Choosing operators to bound an electron attachment energy: one C–C π bond and two C–N π bonds of ethylene beside hydrogen cyanide, 1.90 Å apart

Ethylene beside hydrogen cyanide, stacked in parallel 1.90 Å apart (atoms 1 to 6 are the first one's). Its heavy atoms lie in the xy plane. Bond lengths in Å: C1–C2 1.32; C7–N 1.14. We keep 6 electrons in 6 delocalized RHF/cc-pVDZ orbitals, named by their main parts, and freeze the other 24. Filled in the mean field: 1 = π(C7–N) − π(C1–C2), 2 = πz(C7–N), 3 = π(C7–N) + π(C1–C2). Empty: 4 = π*(C1–C2) − π*(C7–N), 5 = πz*(C7–N), 6 = π*(C1–C2) + π*(C7–N).

Let a_p and b_p remove an up and a down electron from orbital p, and E_pq = a_p†a_q + b_p†b_q. Then H = Σ h_pq E_pq + ½ Σ (pq|rs) (E_pq E_rs − δ_qr E_ps) is defined by these rounded integrals, with h_pq = h_qp and (pq|rs) = (qp|rs) = (rs|pq). Any others are set to zero. That can drop small repulsion integrals. With that and the rounding, this H is only a model of the active space. Energies are in millihartree.
h11 = −2477, h22 = −2487, h33 = −1943, h44 = −1855, h55 = −2104, h66 = −1725, h13 = −259, h14 = 50, h16 = 35, h25 = 133, h34 = −69, h36 = 125, h46 = 258
(11|11) = 439, (11|22) = 421, (11|33) = 374, (11|44) = 382, (11|55) = 428, (11|66) = 412, (22|22) = 526, (22|33) = 327, (22|44) = 348, (22|55) = 529, (22|66) = 390, (33|33) = 387, (33|44) = 345, (33|55) = 334, (33|66) = 377, (44|44) = 414, (44|55) = 357, (44|66) = 396, (55|55) = 564, (55|66) = 407, (66|66) = 425
(12|12) = 16, (13|13) = 120, (14|14) = 78, (15|15) = 11, (16|16) = 68, (23|23) = 8, (24|24) = 8, (25|25) = 151, (26|26) = 9, (34|34) = 40, (35|35) = 7, (36|36) = 85, (45|45) = 10, (46|46) = 131, (56|56) = 13
(11|13) = 59, (11|16) = −14, (11|25) = −28, (11|34) = 13, (11|36) = −33, (11|46) = −47, (22|13) = 110, (22|14) = −27, (22|16) = −6, (22|25) = −22, (22|34) = 14, (22|36) = −46, (22|46) = −108, (33|13) = −12, (33|14) = 6, (33|16) = −37, (33|25) = −31, (33|34) = 22, (33|36) = 10, (33|46) = 18, (44|14) = 11, (44|16) = 33, (44|25) = 13, (44|34) = −27, (44|36) = −19, (44|46) = 11, (55|13) = 118, (55|14) = −22, (55|16) = −16, (55|25) = −38, (55|34) = 20, (55|36) = −56, (55|46) = −117, (66|13) = 23, (66|14) = −11, (66|16) = −4, (66|25) = −6, (66|34) = 7, (66|36) = −9, (66|46) = −26
(12|23) = 9, (12|35) = −6, (12|45) = −9, (12|56) = 12, (13|14) = 5, (13|16) = −21, (13|25) = −45, (13|34) = 9, (13|36) = −66, (13|46) = −88, (14|16) = −25, (14|25) = −65, (14|34) = −14, (14|36) = −55, (14|46) = 61, (15|23) = −5, (15|24) = −7, (15|26) = 9, (15|35) = 7, (16|25) = 68, (16|34) = −39, (16|36) = 14, (16|46) = −8, (23|35) = −4, (23|45) = −5, (23|56) = 7, (24|26) = −7, (24|56) = −4, (25|34) = −21, (25|36) = 60, (25|46) = −23, (26|35) = 6, (26|45) = −4, (34|36) = 15, (34|46) = −20, (35|56) = −5, (36|46) = 9, (45|56) = −9

Let E₁ be the lowest energy of this finite-basis H for 6 electrons with total spin 0 (sector 1), and E₂ that for 7 electrons with total spin 1/2 (sector 2), in the same orbitals. To bound E₂ − E₁ we need both energies from both sides. ⟨H⟩ is linear in the moments γ_pq = ⟨E_pq⟩ and Γ(pq|rs) = ⟨E_pq E_rs⟩ − δ_qr γ_ps, the spin-free one- and two-electron reduced density matrices (RDMs). As H is real, we can take the state to be real, with γ_pq = γ_qp and Γ(pq|rs) = Γ(rs|pq) = Γ(qp|sr). Minimizing ⟨H⟩ over all values of the moments that meet a chosen set of necessary conditions is a semidefinite program, and gives a lower bound (the variational 2-RDM method, or bootstrap).

Our operators are the excitations E_pq, the triplet excitations M_pq = √6 b_p†a_q, the singlet pairs S_pq = b_q a_p + b_p a_q, the triplet pairs T_pq = √6 a_q a_p, the hole pairs S† and T†, and c_p = √2 a_p and c†. The square roots only clear fractions. Averaging a state over all directions of its spin leaves γ and Γ unchanged, so we always do so, for trial states too. Then γ and Γ determine the averages of our operators' products. Normal ordering gives
⟨E_pq†E_rs⟩ = δ_pr γ_qs + Γ(qp|rs)
⟨M_pq†M_rs⟩ = 3δ_pr γ_qs − Γ(qp|rs) − 2Γ(qs|rp)
⟨S_pq†S_rs⟩ = Γ(pr|qs) + Γ(ps|qr)
⟨T_pq†T_rs⟩ = Γ(pr|qs) − Γ(ps|qr)
For holes, add 2δ_pq w_rs + 2δ_rs w_pq − δ_ps w_rq − δ_rq w_ps to each Γ(pq|rs), where w = δ − γ.

The N-representability conditions that we impose are:
- Sum rules, two for the number of electrons and one for the total spin: in sector 1, Σ γ_pp = 6, Σ_r Γ(pq|rr) = 5γ_pq and Σ_r Γ(pr|rq) = −γ_pq, and in sector 2, Σ γ_pp = 7, Σ_r Γ(pq|rr) = 6γ_pq and Σ Γ(pq|qp) = −12.
- Box bounds: 0 ≤ γ_pp ≤ 2, 0 ≤ Γ(pp|qq) ≤ 4, and any other γ is within ±1 and Γ within ±2.
- ⟨A†A⟩ ≥ 0 for each single operator A above.
- The square O†O has ⟨O†O⟩ ≥ 0 for every real combination O of the operators in a chosen basis, so that their moment matrix ⟨A†B⟩ is positive semidefinite. It has a block for each type of operator, and the constant 1 counts as type E. Complete blocks give the P (S, T), Q (S†, T†) and G (E, M) conditions.

This H is small enough to diagonalize, so we do that first. To make a trial state for each sector, we take the main kets of its exact lowest state, and optimize and round their amplitudes. Each trial state, which we don't normalize, gives an upper bound. In its kets, pq creates the singlet pair a_p†b_q† + a_q†b_p†, pp creates a_p†b_p†, and a lone p creates a_p†.
ψ₁ = 200|11 22 33⟩ − 27|11 33 55⟩ − 26|11 22 34⟩ − 23|11 22 44⟩ − 15|11 22 66⟩ − 14|22 33 44⟩ − 11|13 22 46⟩ − 8|22 33 66⟩ − 7|11 22 46⟩ + 7|14 25 33⟩ + 6|11 25 34⟩ − 6|11 25 36⟩ − 6|16 25 33⟩ − 4|11 25 33⟩ + 4|11 44 55⟩ − 4|13 22 44⟩ − 4|14 22 33⟩ + 4|16 22 33⟩ + 4|22 33 46⟩ + 4|22 44 66⟩ + 3|11 23 56⟩ + 3|11 34 55⟩ + 3|11 55 66⟩ − 3|12 33 45⟩ + 3|13 46 55⟩ + 3|14 22 36⟩ + 3|22 34 66⟩ + 3|33 44 55⟩ + 2|12 33 56⟩ − |14 25 36⟩ − |14 25 66⟩ + |16 25 44⟩
Its energy is U₁ ≈ −8347.923, and its correlation energy, counted from its first ket, is 86. The orbitals hold 1.96, 1.94, 1.90, 0.10, 0.06 and 0.04 electrons.

ψ₂ = 100|11 22 33 4⟩ − 14|11 33 55 4⟩ − 11|11 22 44 3⟩ − 8|11 22 66 4⟩ − 6|14 22 33 6⟩ − 4|11 22 46 3⟩ + 4|13 22 44 6⟩ + 4|22 33 44 1⟩ − 4|22 33 66 4⟩ − 4|25 33 44 1⟩ − 3|11 25 33 4⟩ − 3|11 25 36 4⟩ − 3|16 25 33 4⟩ + 2|11 22 66 3⟩ − 2|11 25 44 3⟩ + 2|11 44 55 3⟩ + 2|11 55 66 4⟩ + 2|22 33 46 1⟩ + |11 23 56 4⟩ + |11 25 33 6⟩ + |11 25 44 6⟩ + |12 33 44 5⟩ + |12 33 56 4⟩ + |13 22 55 4⟩ − |13 44 55 6⟩ + |16 25 44 3⟩ − |22 33 44 6⟩ + |25 44 66 1⟩ − |33 46 55 1⟩ + |33 55 66 4⟩
Its energy is U₂ ≈ −8165.313, and its correlation energy, counted from its first ket, is 72. The orbitals hold 1.97, 1.94, 1.96, 1.02, 0.06 and 0.04 electrons, each rounded separately. We also solve each sector with complete blocks beforehand, and use those bounds and the exact energies to decide when to stop.

Each sector's gap is its U minus its lower bound, a gain is a rise of that bound, and the window on E₂ − E₁ is the sum of the two gaps. We use one basis for both sectors. We start from 21 operators, and add 14 by a quick search in sector 1 that, after each solve, takes the candidate with the highest estimated gain per operator. That gives this basis:
Block E: 1, E13, E14, E16, E22, E25, E31, E33, E34, E36, E43, E44, E46, E52, E55, E61, E63, E64, E66
Block M: M22, M25, M52, M55
Block S: S22, S25, S55
Block S†: S22†, S25†, S55†
Block T: T25
Block T†: T25†
Block c: c2, c5
Block c†: c2†, c5†
The bounds are then −9549 and −9511.

At each step we look for single operators or groups of up to three that would rule out either sector's minimizer, and shortlist them by cheap estimates that use the trial states. We try each candidate by solving both sectors again, and keep the one that narrows the window most per operator. Those that we show or work through are picked afterwards: the winner, the best for each sector alone, and a sample that favours the better ones. We give each with the lowest eigenvalue that its block would have at each sector's minimizer. It can gain only where that is negative. Choices are made before rounding, and ties or very near ties are broken arbitrarily. Gains, losses and computed bounds follow from the rounded gaps, so a very small gain or loss shows as zero. Moments, matrix entries, weights and other diagnostics are each rounded from unrounded values, so they can disagree in the last digits, or show as zero when small. Numbers are computed in floating point unless they are called proved. Proved bounds are rounded outwards, and their differences come from the printed numbers. By the minimizer we mean the optimal moments, taken near their analytic centre if they aren't unique.

The dual solution is a certificate: it writes ⟨H⟩ as the bound plus nonnegative terms, such as weighted squares. A term's slack is its value in ψ, so the slacks add up to the gap and show where the bound, or ψ, falls short. In a tight certificate, an operator's square can therefore have a large weight only if the operator nearly annihilates ψ. A certificate's split into squares isn't unique, so squares that we quote in different places can come from different splits.

Step 1. The gaps are 1201 and 1346. We try 21 candidates, and show 7.
Sector 1. Slack in each block or other part of the certificate, leaving out any that rounds to zero: box bounds 1118, single operators 12, E 70, M 1.
Sector 1. The off-diagonal moments that lower the minimizer's energy most, relative to ψ₁, are Γ(14|14) = −2 (−0.13 in ψ₁; coefficient 78 in ⟨H⟩, counting every term with this moment), γ13 = 0.10 (0.00 in ψ₁; coefficient −518 in ⟨H⟩) and Γ(12|65) = −2 (0.00 in ψ₁; coefficient 24 in ⟨H⟩).
Sector 2. Off the diagonal, the energy is lowered most by Γ(14|14) = −2 (0.00 in ψ₂; coefficient 78 in ⟨H⟩), Γ(12|65) = −2 (0.00 in ψ₂; coefficient 24 in ⟨H⟩) and Γ(46|46) = −0.37 (0.00 in ψ₂; coefficient 131 in ⟨H⟩).
The minimizer in sector 2 has Γ(12|35) = 2 (0.00 in ψ₂; coefficient −12 in ⟨H⟩) and Γ(15|32) = 2 (0.00 in ψ₂; coefficient −10 in ⟨H⟩). For A = S13† and B = S25†,
⟨A†A⟩ = 2 − γ11 − γ33 + Γ(11|33) + Γ(13|31) = 0
⟨A†B⟩ = Γ(12|35) + Γ(15|32) = 4, ⟨B†B⟩ = 2 − γ22 − γ55 + Γ(22|55) + Γ(25|52) = 0.01
So O = A − B has ⟨O†O⟩ = −8.0, against 0.04 in ψ₂.
add | eigenvalue in sector 1 | in sector 2 | gain in sector 1 | in sector 2
E41 | −1.3 | −1.5 | 175 | 187
M16 | −4.6 | −4.5 | 83 | 79
M46 | −7.1 | −7.3 | 40 | 92
S11, S44, S66 | −10 | −11 | 230 | 230
S16 | −3.9 | −3.9 | 71 | 70
S13† | −6.6 | −6.7 | 103 | 103
S36† | −4.9 | −5.0 | 64 | 65
We keep E41. The new certificate in sector 2 has E41 in the square of E25 − 0.87 E14 + 0.73 E36 − 0.42 E41 + …, with weight 106, and its cross terms with E41 supply all of the coefficient 78 of Γ(14|14) in ⟨H⟩.

Step 2. The gaps are 1026 and 1159. We try 24 candidates, and show 7.
Sector 1. Terms with most slack, taking at most one from each block: 24(2 + Γ(12|65)) has 48; 24(2 + Γ(12|56)) has 48; 18(2 + Γ(15|26)) has 37.
Sector 2. Slack by part: box bounds 1084, single operators 15, E 60.
The minimizer in sector 2 has Γ(12|45) = 2 (0.00 in ψ₂; coefficient −18 in ⟨H⟩) and Γ(12|65) = −2 (0.00 in ψ₂; coefficient 24 in ⟨H⟩). For A = M15, B = M24 and C = M26,
⟨A†A⟩ = 3γ55 − 2Γ(11|55) − Γ(15|51) = 0.09
⟨A†B⟩ = −2Γ(12|45) − Γ(15|42) = −6, ⟨B†B⟩ = 3γ44 − 2Γ(22|44) − Γ(24|42) = 0.17
⟨A†C⟩ = −2Γ(12|65) − Γ(15|62) = 6, ⟨B†C⟩ = 3γ46 − 2Γ(22|46) − Γ(24|62) = −1.97, ⟨C†C⟩ = 3γ66 − 2Γ(22|66) − Γ(26|62) = 0.16
So O = A + 0.6B − 0.6C has ⟨O†O⟩ = −13, against 0.1 in ψ₂.
add | eigenvalue 1 | eigenvalue 2 | gain 1 | gain 2
M13 | −7.0 | −7.4 | 48 | 105
M15, M24, M26 | −9.3 | −7.4 | 131 | 148
S13 | −5.7 | −5.7 | 81 | 81
S46 | −6.6 | −6.6 | 94 | 92
S13† | −6.6 | −6.7 | 102 | 103
S13†, S33†, S44† | −10 | −11 | 175 | 187
S33† | −6.6 | −6.7 | 45 | 45
We keep S13†, which puts a singlet pair into π(C7–N) − π(C1–C2) and π(C7–N) + π(C1–C2). Since S13† puts an electron into the nearly full π(C7–N) − π(C1–C2), it nearly annihilates ψ₁, and its square averages to only 0.032 there. The new certificate in sector 1 has S13† in the square of S13† − 0.13 S25† + 0.1 S22† + 0.08 S55†, with weight 47, and its cross terms with S13† supply all of the coefficient 18 of Γ(12|32) in ⟨H⟩.

Step 3. The gaps are 924 and 1056. We try 23 candidates, and show 8.
The minimizer in sector 2 has Γ(45|65) = 2 (0.00 in ψ₂; coefficient −18 in ⟨H⟩), Γ(44|66) = 0.08, Γ(46|64) = 0.08 and Γ(55|55) = 0.04. For O = S46 − S55,
⟨O†O⟩ = [Γ(44|66) + Γ(46|64)] + 2Γ(55|55) − 4Γ(45|65) = 0.16 + 0.08 − 8.00 = −7.76, against 0.11 in ψ₂.
add | eigenvalue 1 | eigenvalue 2 | gain 1 | gain 2
M13 | −7.0 | −7.4 | 50 | 105
M14 | −4.5 | −4.5 | 61 | 60
M16 | −4.5 | −4.5 | 81 | 81
M36 | −7.3 | −6.1 | 70 | 70
M46 | −7.1 | −7.4 | 39 | 93
S36 | −5.6 | −5.5 | 67 | 66
S46 | −6.6 | −6.6 | 95 | 91
S46† | −5.7 | −6.1 | 81 | 83
We keep S46. Since S46 takes an electron from the nearly empty orbital 6, it nearly annihilates ψ₁, and its square averages to only 0.036 there. The new certificate in sector 1 has S46 in the square of S46 − 0.13 S55 − 0.11 S25 − 0.1 S22, with weight 35, and its cross terms with S46 supply all of the coefficient −18 of Γ(45|65) in ⟨H⟩.

Step 4. The gaps are 829 and 965. We try 23 candidates, and show 8.
Sector 1. Slack by part: box bounds 773, single operators 8, E 44, S 2, S† 2.
The minimizer in sector 2 has Γ(15|62) = −2 (0.00 in ψ₂; coefficient 18 in ⟨H⟩) and Γ(12|65) = −2 (0.00 in ψ₂; coefficient 24 in ⟨H⟩). For A = S16† and B = S25†,
⟨A†A⟩ = 2 − γ11 − γ66 + Γ(11|66) + Γ(16|61) = 0.09
⟨A†B⟩ = Γ(12|65) + Γ(15|62) = −4, ⟨B†B⟩ = 2 − γ22 − γ55 + Γ(22|55) + Γ(25|52) = 0.05
So O = A + B has ⟨O†O⟩ = −7.9, against 0.05 in ψ₂.
add | eigenvalue 1 | eigenvalue 2 | gain 1 | gain 2
M12, M21, M56 | −7.5 | −7.5 | 124 | 123
M13 | −7.0 | −7.5 | 49 | 106
M13, M31, M36 | −10 | −12 | 124 | 179
M16 | −4.5 | −4.5 | 81 | 81
M64 | −6.9 | −6.1 | 35 | 77
S44, S66 | −7.5 | −7.9 | 83 | 96
S16† | −3.9 | −3.9 | 71 | 71
S33† | −6.6 | −6.7 | 47 | 47
We keep M16.

Step 5. The gaps are 748 and 884. We try 23 candidates, and show 8.
The minimizer in sector 2 has Γ(24|62) = 2 (−0.01 in ψ₂; coefficient −14 in ⟨H⟩), γ22 = 1.92, γ66 = 0.09, Γ(22|22) = 1.89, Γ(22|46) = −0.04, Γ(44|66) = 0.09 and Γ(46|64) = 0.09. For O = M22 + M46,
⟨O†O⟩ = [3γ22 − 3Γ(22|22)] + [3γ66 − 2Γ(44|66) − Γ(46|64)] − 2[Γ(22|46) + 2Γ(24|62)] = 0.09 + 0.00 − 7.92 = −7.83, against 0.10 in ψ₂.
add | eigenvalue 1 | eigenvalue 2 | gain 1 | gain 2
M13 | −7.1 | −7.5 | 51 | 107
M14 | −4.5 | −4.5 | 63 | 63
M31 | −6.9 | −7.4 | 43 | 104
M46 | −7.1 | −7.4 | 40 | 95
S16 | −3.9 | −3.9 | 71 | 71
S36 | −5.6 | −5.5 | 67 | 67
S11† | −5.2 | −5.2 | 52 | 55
S16† | −3.9 | −4.0 | 71 | 72
We keep M13, which moves an electron from π(C7–N) + π(C1–C2) to π(C7–N) − π(C1–C2) and flips its spin.

Step 6. The gaps are 697 and 777. We try 22 candidates, and show 8.
Sector 2. Slack by part: box bounds 692, single operators 13, E 61, M 7, S 3, S† 1.
Sector 2. Terms with most slack: 24(2 + Γ(12|65)) has 48; 18(2 − Γ(12|45)) has 36; 18(2 + Γ(15|62)) has 36.
The minimizer in sector 2 has Γ(35|56) = 2 (0.00 in ψ₂; coefficient −10 in ⟨H⟩), γ55 = 0.12, γ66 = 0.09, Γ(33|66) = 0.09, Γ(36|55) = 0.00, Γ(36|63) = 0.09 and Γ(55|55) = 0.05. For O = M36 + M55,
⟨O†O⟩ = [3γ66 − 2Γ(33|66) − Γ(36|63)] + [3γ55 − 3Γ(55|55)] − 2[2Γ(35|56) + Γ(36|55)] = 0.00 + 0.21 − 8.00 = −7.79, against 0.10 in ψ₂.
add | eigenvalue 1 | eigenvalue 2 | gain 1 | gain 2
M14 | −4.5 | −4.5 | 62 | 62
M36 | −7.3 | −6.1 | 71 | 71
M46 | −7.2 | −7.4 | 41 | 95
S36 | −5.6 | −5.5 | 67 | 66
S44 | −5.2 | −5.2 | 35 | 35
S44, S66 | −7.6 | −7.9 | 81 | 93
S11† | −5.2 | −5.2 | 52 | 53
S44† | −3.8 | −5.2 | 20 | 35
We keep M36.

Step 7. The gaps are 626 and 706. We try 22 candidates, and show 7.
The minimizer in sector 2 has Γ(15|62) = −2 (0.00 in ψ₂; coefficient 18 in ⟨H⟩) and Γ(12|65) = −2 (0.00 in ψ₂; coefficient 24 in ⟨H⟩). For A = S16† and B = S25†,
⟨A†A⟩ = 2 − γ11 − γ66 + Γ(11|66) + Γ(16|61) = 0.07
⟨A†B⟩ = Γ(12|65) + Γ(15|62) = −4, ⟨B†B⟩ = 2 − γ22 − γ55 + Γ(22|55) + Γ(25|52) = 0.03
So O = A + B has ⟨O†O⟩ = −7.9, against 0.05 in ψ₂.
add | eigenvalue 1 | eigenvalue 2 | gain 1 | gain 2
M14 | −4.5 | −4.5 | 64 | 65
M46 | −7.2 | −7.4 | 41 | 95
S11, S44, S66 | −9.2 | −9.4 | 119 | 128
S14 | −3.9 | −3.5 | 55 | 52
S14† | −3.9 | −3.9 | 55 | 55
S16† | −3.9 | −4.0 | 71 | 71
S36† | −4.9 | −5.0 | 67 | 65
We keep S16†.

Step 8. The gaps are 555 and 635. We try 23 candidates, and show 9.
The minimizer in sector 2 has Γ(26|53) = −2 (0.00 in ψ₂; coefficient 12 in ⟨H⟩), Γ(23|56) = −2 (0.00 in ψ₂; coefficient 14 in ⟨H⟩), Γ(22|55) = 0.10, Γ(25|52) = −0.02, Γ(33|66) = 0.08 and Γ(36|63) = 0.08. For O = S25 + S36,
⟨O†O⟩ = [Γ(22|55) + Γ(25|52)] + [Γ(33|66) + Γ(36|63)] + 2[Γ(23|56) + Γ(26|53)] = 0.08 + 0.16 − 8.00 = −7.76, against 0.06 in ψ₂.
add | eigenvalue 1 | eigenvalue 2 | gain 1 | gain 2
M12, M21, M45 | −7.5 | −7.4 | 101 | 101
M12, M21, M54 | −7.4 | −7.0 | 98 | 86
M46 | −7.2 | −7.4 | 41 | 95
S11 | −3.6 | −3.6 | 29 | 30
S14 | −3.9 | −3.5 | 54 | 51
S36 | −5.6 | −5.6 | 67 | 67
S66 | −5.2 | −5.2 | 42 | 42
S36† | −4.9 | −5.0 | 66 | 65
S44† | −3.7 | −5.2 | 21 | 36
We keep M46.

Step 9. The gaps are 514 and 540. We try 22 candidates, and show 8.
The minimizer in sector 2 has Γ(26|53) = −2 (0.00 in ψ₂; coefficient 12 in ⟨H⟩), Γ(23|56) = −2 (0.00 in ψ₂; coefficient 14 in ⟨H⟩), Γ(22|55) = 0.06, Γ(25|52) = 0.00, Γ(33|66) = 0.09 and Γ(36|63) = 0.07. For O = S25 + S36,
⟨O†O⟩ = [Γ(22|55) + Γ(25|52)] + [Γ(33|66) + Γ(36|63)] + 2[Γ(23|56) + Γ(26|53)] = 0.06 + 0.16 − 8.00 = −7.78, against 0.06 in ψ₂.
add | eigenvalue 1 | eigenvalue 2 | gain 1 | gain 2
S36 | −5.6 | −5.6 | 67 | 67
M14 | −4.5 | −4.6 | 64 | 70
M15, M24 | −5.9 | −5.9 | 53 | 53
M41 | −2.4 | −3.2 | 24 | 28
S11 | −3.6 | −3.6 | 28 | 30
S11, S44, S66 | −9.3 | −9.4 | 118 | 127
S33† | −6.6 | −6.7 | 45 | 46
S44† | −3.7 | −5.2 | 20 | 37
We keep S36.

Step 10. The gaps are 447 and 473. We try 19 candidates, and show 5.
Sector 1. Off the diagonal, the energy is lowered most by Γ(12|65) = −2 (0.00 in ψ₁; coefficient 24 in ⟨H⟩), Γ(12|45) = 2 (0.00 in ψ₁; coefficient −18 in ⟨H⟩), Γ(12|54) = 2 (0.03 in ψ₁; coefficient −18 in ⟨H⟩) and Γ(12|12) = −2 (0.00 in ψ₁; coefficient 16 in ⟨H⟩).
The minimizer in sector 2 has Γ(12|54) = 2 (0.01 in ψ₂; coefficient −18 in ⟨H⟩), γ44 = 1.03, γ55 = 0.11, Γ(11|44) = 2.00, Γ(14|41) = −0.92, Γ(14|52) = −0.05, Γ(22|55) = 0.07 and Γ(25|52) = 0.00. For O = M14 + M25,
⟨O†O⟩ = [3γ44 − 2Γ(11|44) − Γ(14|41)] + [3γ55 − 2Γ(22|55) − Γ(25|52)] − 2[2Γ(12|54) + Γ(14|52)] = 0.01 + 0.19 − 7.90 = −7.70, against 0.15 in ψ₂.
add | eigenvalue 1 | eigenvalue 2 | gain 1 | gain 2
M12, M21, M45 | −7.5 | −7.4 | 101 | 102
M14 | −4.5 | −4.6 | 64 | 70
M41 | −2.5 | −3.2 | 25 | 28
S33† | −6.6 | −6.7 | 45 | 46
T13† | −3.9 | −4.0 | 4 | 4
We keep M14. The new certificate in sector 2 has M14 in the square of M14 + 0.93 M46 − 0.57 M16 + 0.3 M25 + …, with weight 15, and its cross terms with M14 supply all of the coefficient −18 of Γ(12|54) in ⟨H⟩.

Step 11. The gaps are 383 and 403. We try 20 candidates, and show 9.
The minimizer in sector 2 has Γ(12|45) = 2 (0.00 in ψ₂; coefficient −18 in ⟨H⟩) and Γ(15|42) = 2 (0.00 in ψ₂; coefficient −14 in ⟨H⟩). For A = S14† and B = S25†,
⟨A†A⟩ = 2 − γ11 − γ44 + Γ(11|44) + Γ(14|41) = 0.07
⟨A†B⟩ = Γ(12|45) + Γ(15|42) = 4, ⟨B†B⟩ = 2 − γ22 − γ55 + Γ(22|55) + Γ(25|52) = 0.05
So O = A − B has ⟨O†O⟩ = −7.9, against 0.05 in ψ₂.
add | eigenvalue 1 | eigenvalue 2 | gain 1 | gain 2
M33 | −4.1 | −4.2 | 17 | 15
M34 | −3.9 | −3.9 | 22 | 20
S11 | −3.6 | −3.6 | 30 | 30
S14 | −3.9 | −3.5 | 55 | 53
S33, S44, S66 | −10 | −10 | 126 | 127
S44, S66 | −7.5 | −7.9 | 79 | 83
S66 | −5.2 | −5.2 | 43 | 42
S14† | −3.9 | −3.9 | 56 | 56
T36 | −3.9 | −3.8 | 4 | 4
We keep S14†.

Step 12. The gaps are 327 and 347. We try 20 candidates, and show 9.
Sector 1. Slack by part: box bounds 264, single operators 4, E 37, M 16, S 3, S† 3.
Sector 1. Terms with most slack: 16(2 + Γ(12|12)) has 32; 13(2 + Γ(56|56)) has 26.
Sector 1. Off the diagonal, the energy is lowered most by Γ(12|65) = −2 (0.00 in ψ₁; coefficient 24 in ⟨H⟩), Γ(12|45) = 2 (0.00 in ψ₁; coefficient −18 in ⟨H⟩), Γ(12|12) = −2 (0.00 in ψ₁; coefficient 16 in ⟨H⟩) and Γ(23|56) = −2 (0.00 in ψ₁; coefficient 14 in ⟨H⟩).
Sector 2. Terms with most slack: 16(2 + Γ(12|12)) has 32; 13(2 + Γ(56|56)) has 26; the square of E13 − 0.93 E46 − 0.91 E36 + 1.44 + … with weight 92 has 23.
Sector 2. Off the diagonal, the energy is lowered most by Γ(46|46) = −0.39 (0.00 in ψ₂; coefficient 131 in ⟨H⟩), Γ(12|65) = −2 (0.00 in ψ₂; coefficient 24 in ⟨H⟩) and Γ(12|45) = 2 (0.00 in ψ₂; coefficient −18 in ⟨H⟩).
The minimizer in sector 2 has Γ(12|12) = −2 (0.00 in ψ₂; coefficient 16 in ⟨H⟩), γ11 = 1.94, γ22 = 1.92, Γ(11|11) = 1.90 and Γ(22|22) = 1.88. For O = S11† + S22†,
⟨O†O⟩ = [4 − 4γ11 + 2Γ(11|11)] + [4 − 4γ22 + 2Γ(22|22)] + 4Γ(12|12) = 0.04 + 0.08 − 8.00 = −7.88, against 0.08 in ψ₂.
add | eigenvalue 1 | eigenvalue 2 | gain 1 | gain 2
M33 | −4.1 | −4.1 | 17 | 15
M56, M65 | −5.8 | −5.8 | 25 | 25
S11, S44, S66 | −9.3 | −9.4 | 117 | 120
S44 | −5.2 | −5.2 | 35 | 35
S44, S66 | −7.5 | −7.9 | 79 | 84
S66 | −5.2 | −5.2 | 42 | 42
S11† | −5.2 | −5.2 | 52 | 51
S11†, S44†, S66† | −8.8 | −9.4 | 117 | 123
S66† | −3.6 | −3.6 | 24 | 24
We keep S11†, which puts a singlet pair into π(C7–N) − π(C1–C2).

Step 13. The gaps are 275.0 and 295.6. We try 21 candidates, and show 9.
The minimizer in sector 2 has Γ(23|53) = 2 (0.00 in ψ₂; coefficient −8 in ⟨H⟩). For A = S25† and B = S33†,
⟨A†A⟩ = 2 − γ22 − γ55 + Γ(22|55) + Γ(25|52) = 0.05
⟨A†B⟩ = 2Γ(23|53) = 4, ⟨B†B⟩ = 4 − 4γ33 + 2Γ(33|33) = 0
So O = A − B has ⟨O†O⟩ = −8.0, against 0.06 in ψ₂.
add | eigenvalue 1 | eigenvalue 2 | gain 1 | gain 2
E23, E54 | −1.9 | −1.6 | 18.6 | 18.3
M34 | −3.9 | −3.9 | 21.8 | 20.4
S33, S44, S66 | −10 | −10 | 125.3 | 127.6
S44, S66 | −7.5 | −7.9 | 78.5 | 84.9
S66 | −5.2 | −5.2 | 42.2 | 42.2
S33† | −6.7 | −6.7 | 46.6 | 46.4
S66† | −3.7 | −3.7 | 29.2 | 29.3
T16 | −3.9 | −3.8 | 11.8 | 11.5
T13† | −3.9 | −4.0 | 4.0 | 3.9
We keep S33†, which puts a singlet pair into π(C7–N) + π(C1–C2).

Step 14. The gaps are 228.4 and 249.2. We try 21 candidates, and show 6.
The minimizer in sector 2 has Γ(56|56) = −2 (0.00 in ψ₂; coefficient 13 in ⟨H⟩), Γ(55|55) = 0.05 and Γ(66|66) = 0.07. For O = S55 + S66,
⟨O†O⟩ = 2Γ(55|55) + 2Γ(66|66) + 4Γ(56|56) = 0.10 + 0.14 − 8.00 = −7.76, against 0.11 in ψ₂.
add | eigenvalue 1 | eigenvalue 2 | gain 1 | gain 2
E23, E45 | −2.0 | −2.0 | 19.0 | 19.9
M56, M65 | −5.8 | −5.8 | 25.2 | 25.2
S66 | −5.2 | −5.2 | 42.2 | 42.2
S66† | −3.8 | −3.8 | 35.0 | 35.4
T14 | −3.8 | −2.7 | 7.9 | 6.8
T13† | −3.9 | −4.0 | 4.0 | 3.9
We keep S66. The new certificate in sector 2 has S66 in the square of S46 − 0.73 S66 − 0.59 S55 − 0.41 S22 + …, with weight 7.6, and its cross terms with S66 supply all of the coefficient 13 of Γ(56|56) in ⟨H⟩.

Step 15. The gaps are 186.2 and 207.0. We try 21 candidates, and show 9.
Sector 1. Terms with most slack: 10(2 − Γ(23|54)) has 20; 10(2 + Γ(45|45)) has 20.
The minimizer in sector 2 has Γ(45|45) = −2 (0.00 in ψ₂; coefficient 10 in ⟨H⟩), Γ(44|44) = 0.05 and Γ(55|55) = 0.05. For O = S44 + S55,
⟨O†O⟩ = 2Γ(44|44) + 2Γ(55|55) + 4Γ(45|45) = 0.10 + 0.10 − 8.00 = −7.80, against 0.17 in ψ₂.
add | eigenvalue 1 | eigenvalue 2 | gain 1 | gain 2
E23, E45 | −1.9 | −2.0 | 19.0 | 20.0
M34 | −3.9 | −3.9 | 21.0 | 19.9
S44 | −5.2 | −5.3 | 35.5 | 42.3
S44† | −3.9 | −5.3 | 34.4 | 39.8
S66† | −0.34 | −0.43 | 8.2 | 8.0
T14 | −3.8 | −2.7 | 7.9 | 6.8
T16 | −4.0 | −3.8 | 11.9 | 11.6
T36 | −3.9 | −3.8 | 4.0 | 3.9
T36† | −3.8 | −3.9 | 4.0 | 3.9
We keep S44.

Step 16. The gaps are 150.7 and 164.7. We try 23 candidates, and show 5.
Sector 1. Slack by part: box bounds 84, single operators 4, E 34, M 15, S 6, S† 8.
Sector 1. Off the diagonal, the energy is lowered most by Γ(12|65) = −2 (0.00 in ψ₁; coefficient 24 in ⟨H⟩), Γ(12|45) = 2 (0.00 in ψ₁; coefficient −18 in ⟨H⟩), Γ(23|56) = −2 (0.00 in ψ₁; coefficient 14 in ⟨H⟩) and Γ(36|36) = −0.44 (−0.14 in ψ₁; coefficient 85 in ⟨H⟩).
The minimizer in sector 1 has Γ(23|45) = 2 (0.01 in ψ₁; coefficient −10 in ⟨H⟩), γ44 = 0.16, γ55 = 0.08, Γ(22|55) = 0.03, Γ(25|43) = −0.04, Γ(25|52) = 0.03, Γ(33|44) = 0.16 and Γ(34|43) = −0.01. For O = M25 + M34,
⟨O†O⟩ = [3γ55 − 2Γ(22|55) − Γ(25|52)] + [3γ44 − 2Γ(33|44) − Γ(34|43)] − 2[2Γ(23|45) + Γ(25|43)] = 0.15 + 0.17 − 7.92 = −7.60, against 0.22 in ψ₁.
add | eigenvalue 1 | eigenvalue 2 | gain 1 | gain 2
E23, E45 | −1.9 | −2.0 | 18.9 | 19.9
M34 | −3.8 | −3.9 | 21.2 | 19.9
M41 | −0.36 | −0.23 | 8.3 | 3.4
S46† | −0.18 | −0.44 | 5.2 | 5.5
T16† | −3.9 | −3.9 | 11.8 | 11.8
We keep M34. The new certificate in sector 1 has M34 in the square of M36 − 0.9 M16 − 0.84 M14 + 0.8 M34 + 0.24 M25 + …, with weight 13, and its cross terms with M34 supply all of the coefficient −10 of Γ(23|45) in ⟨H⟩.

Step 17. The gaps are 129.5 and 144.8. We try 22 candidates, and show 6.
The minimizer in sector 2 has Γ(23|35) = 2 (0.05 in ψ₂; coefficient −8 in ⟨H⟩), γ33 = 1.90, γ55 = 0.12, Γ(22|55) = 0.09, Γ(25|33) = −0.16, Γ(25|52) = 0.00 and Γ(33|33) = 1.82. For O = M25 + M33,
⟨O†O⟩ = [3γ55 − 2Γ(22|55) − Γ(25|52)] + [3γ33 − 3Γ(33|33)] − 2[2Γ(23|35) + Γ(25|33)] = 0.18 + 0.24 − 7.68 = −7.26, against 0.19 in ψ₂.
add | eigenvalue 1 | eigenvalue 2 | gain 1 | gain 2
E32, E54 | −1.9 | −1.6 | 18.0 | 17.6
M33 | −4.1 | −4.2 | 19.0 | 15.3
M63 | −0.37 | −0.46 | 10.2 | 8.0
S66† | −0.31 | −0.36 | 6.0 | 5.2
T14†, T16†, T36† | −6.9 | −6.9 | 29.2 | 32.7
T36† | −3.8 | −3.9 | 4.0 | 3.9
We keep M33, which flips the spin in π(C7–N) + π(C1–C2).

Step 18. The gaps are 110.5 and 129.5. We try 21 candidates, and show 5.
The minimizer in sector 2 has Γ(23|54) = 2 (0.00 in ψ₂; coefficient −10 in ⟨H⟩), γ33 = 1.90, γ55 = 0.12, Γ(23|32) = −1.87 and Γ(45|54) = −0.12. For O = E23 − E45,
⟨O†O⟩ = [γ33 + Γ(23|32)] + [γ55 + Γ(45|54)] − 2Γ(23|54) = 0.03 + 0.00 − 4.00 = −3.97, against 0.08 in ψ₂.
add | eigenvalue 1 | eigenvalue 2 | gain 1 | gain 2
E23, E45 | −1.9 | −2.0 | 19.0 | 20.0
M63 | −0.40 | −0.47 | 11.2 | 9.1
S66† | −0.31 | −0.37 | 5.4 | 7.2
T13 | −2.1 | −2.0 | 3.7 | 3.3
T16† | −3.9 | −3.9 | 11.7 | 11.8
We keep T16†.

Step 19. The gaps are 98.8 and 117.7. We try 21 candidates, and show 5.
The minimizer in sector 1 has Γ(12|45) = 2 (0.00 in ψ₁; coefficient −18 in ⟨H⟩) and Γ(15|42) = −1.97 (0.00 in ψ₁; coefficient −14 in ⟨H⟩). For A = T14† and B = T25†,
⟨A†A⟩ = 6 − 3γ11 − 3γ44 + Γ(11|44) − Γ(14|41) = 0.02
⟨A†B⟩ = Γ(12|45) − Γ(15|42) = 3.97, ⟨B†B⟩ = 6 − 3γ22 − 3γ55 + Γ(22|55) − Γ(25|52) = 0.01
So O = A − B has ⟨O†O⟩ = −7.9, against 0.05 in ψ₁.
add | eigenvalue 1 | eigenvalue 2 | gain 1 | gain 2
E32, E54 | −1.8 | −1.6 | 18.0 | 17.7
M41 | −0.34 | −0.28 | 9.2 | 4.6
T14† | −4.0 | −4.0 | 8.6 | 11.8
M63 | −0.40 | −0.47 | 11.3 | 9.1
S66† | −0.31 | −0.37 | 5.5 | 7.2
We keep T14†. The new certificate in sector 2 has T14† in the square of T16† − 0.9 T14† + 0.03 T25†, with weight 40, and its cross terms with T14† supply −72 of the coefficient −94 of Γ(11|46) in ⟨H⟩.

Step 20. The gaps are 90.2 and 105.9. We try 21 candidates, and show 9.
The minimizer in sector 1 has Γ(36|36) = −0.44 (−0.14 in ψ₁; coefficient 85 in ⟨H⟩), γ33 = 1.84, γ66 = 0.086, Γ(33|66) = 0.05 and Γ(36|63) = 0.05. For O = M36 − 0.2 M63,
⟨O†O⟩ = [3γ66 − 2Γ(33|66) − Γ(36|63)] + 0.04[3γ33 − 2Γ(33|66) − Γ(36|63)] + 1.2Γ(36|36) = 0.11 + 0.21 − 0.53 = −0.21, against 0.12 in ψ₁.
add | eigenvalue 1 | eigenvalue 2 | gain 1 | gain 2
E15, E23, E45 | −2.8 | −2.8 | 23.0 | 24.0
E23, E45 | −1.9 | −2.0 | 19.0 | 19.9
E32, E54 | −1.8 | −1.6 | 18.0 | 17.5
M24, M35 | −4.0 | −3.9 | 9.8 | 9.2
M63 | −0.41 | −0.48 | 11.1 | 9.2
S11 | −0.27 | −0.16 | 5.1 | 2.8
S46† | −0.14 | −0.40 | 2.5 | 5.3
T13 | −2.1 | −2.0 | 3.7 | 3.2
T34 | −1.9 | −0.94 | 0.0 | 0.0
We keep M63.

Step 21. The gaps are 79.1 and 96.7. We try 21 candidates, and show 8.
Sector 2. Slack by part: box bounds 28, single operators 5, E 39, M 14, S 5, S† 4, T† 2.
The minimizer in sector 2 has Γ(23|54) = 2 (0.00 in ψ₂; coefficient −10 in ⟨H⟩), γ22 = 1.92, γ44 = 1.03, Γ(23|32) = −1.88 and Γ(45|54) = −0.11. For O = E32 − 0.8 E54,
⟨O†O⟩ = [γ22 + Γ(23|32)] + 0.64[γ44 + Γ(45|54)] − 1.6Γ(23|54) = 0.04 + 0.59 − 3.20 = −2.57, against 0.67 in ψ₂.
add | eigenvalue 1 | eigenvalue 2 | gain 1 | gain 2
E23, E45 | −1.9 | −2.0 | 19.1 | 19.9
E32, E54 | −1.8 | −1.6 | 18.1 | 17.6
M24, M35 | −4.0 | −3.9 | 9.8 | 9.3
M31 | −0.47 | −0.43 | 3.6 | 3.5
M41 | −0.25 | −0.22 | 6.7 | 4.4
M43 | −0.44 | −0.39 | 4.7 | 4.3
M61 | −0.20 | −0.31 | 4.4 | 5.4
T34 | −1.9 | −1.0 | 0.0 | 0.0
We keep E23 and E45.

With 22 operators added, the gaps are 60.0 and 76.8. We stop here to keep the program small. Complete blocks would leave 8.41 and 16.99.

The sum-of-squares certificate for the conditions that we chose, rounded to rational numbers and verified in exact arithmetic, proves E₁ ≥ −8408.0. These are some of its main squares:
weight | operator | slack
269 | E25 + 0.19 E16 + 0.19 E52 − 0.19 E14 + … | 5
171 | E46 − 0.65 E13 − 0.4 E31 + 0.38 E14 + … | 2
156 | E22 + 0.97 E55 + 0.14 E33 − 2.29 + … | 0.5
145 | E16 + 0.29 E44 − 0.26 E34 − 0.2 + … | 7
To see why E25 and E52 go together, note that E25|11 33 55⟩ = E52|11 22 33⟩. These kets have amplitudes −27 and 200 in ψ₁, so they cancel in E25 + 0.14 E52. Its square averages to 0.042 in ψ₁, against 0.076 for E25 alone.
The sum E22 + E55 counts the electrons in πz(C7–N) and πz*(C7–N) together, and that number fluctuates much less than its parts: its variance is 0 in ψ₁, against 0.091 for E22 alone.

The sum-of-squares certificate for the conditions that we chose, rounded to rational numbers and verified in exact arithmetic, proves E₂ ≥ −8242.2. These are some of its main squares:
weight | operator | slack
261 | E25 + 0.2 E16 + 0.2 E52 − 0.19 E14 + … | 6
141 | E46 − 0.6 E13 + 0.53 E14 − 0.45 E55 + … | 11
132 | E16 − 0.43 E14 + 0.24 E44 − 0.2 E34 + … | 9
125 | E36 − 0.44 E13 − 0.41 E14 − 0.73 + … | 9
Note that E25|11 33 55 4⟩ = E52|11 22 33 4⟩. These kets have amplitudes −14 and 100 in ψ₂, so they cancel in E25 + 0.14 E52. Its square averages to 0.034 in ψ₂, against 0.071 for E25 alone.

With the trial states, we have proved −8408.0 ≤ E₁ ≤ −8347.9 and −8242.2 ≤ E₂ ≤ −8165.3, and so 105.7 ≤ E₂ − E₁ ≤ 242.7. In particular, sector 1 is the lower. This holds for this rounded H, and is not a bound for the real molecule. Our earlier diagonalization gave E₂ − E₁ ≈ 183.5.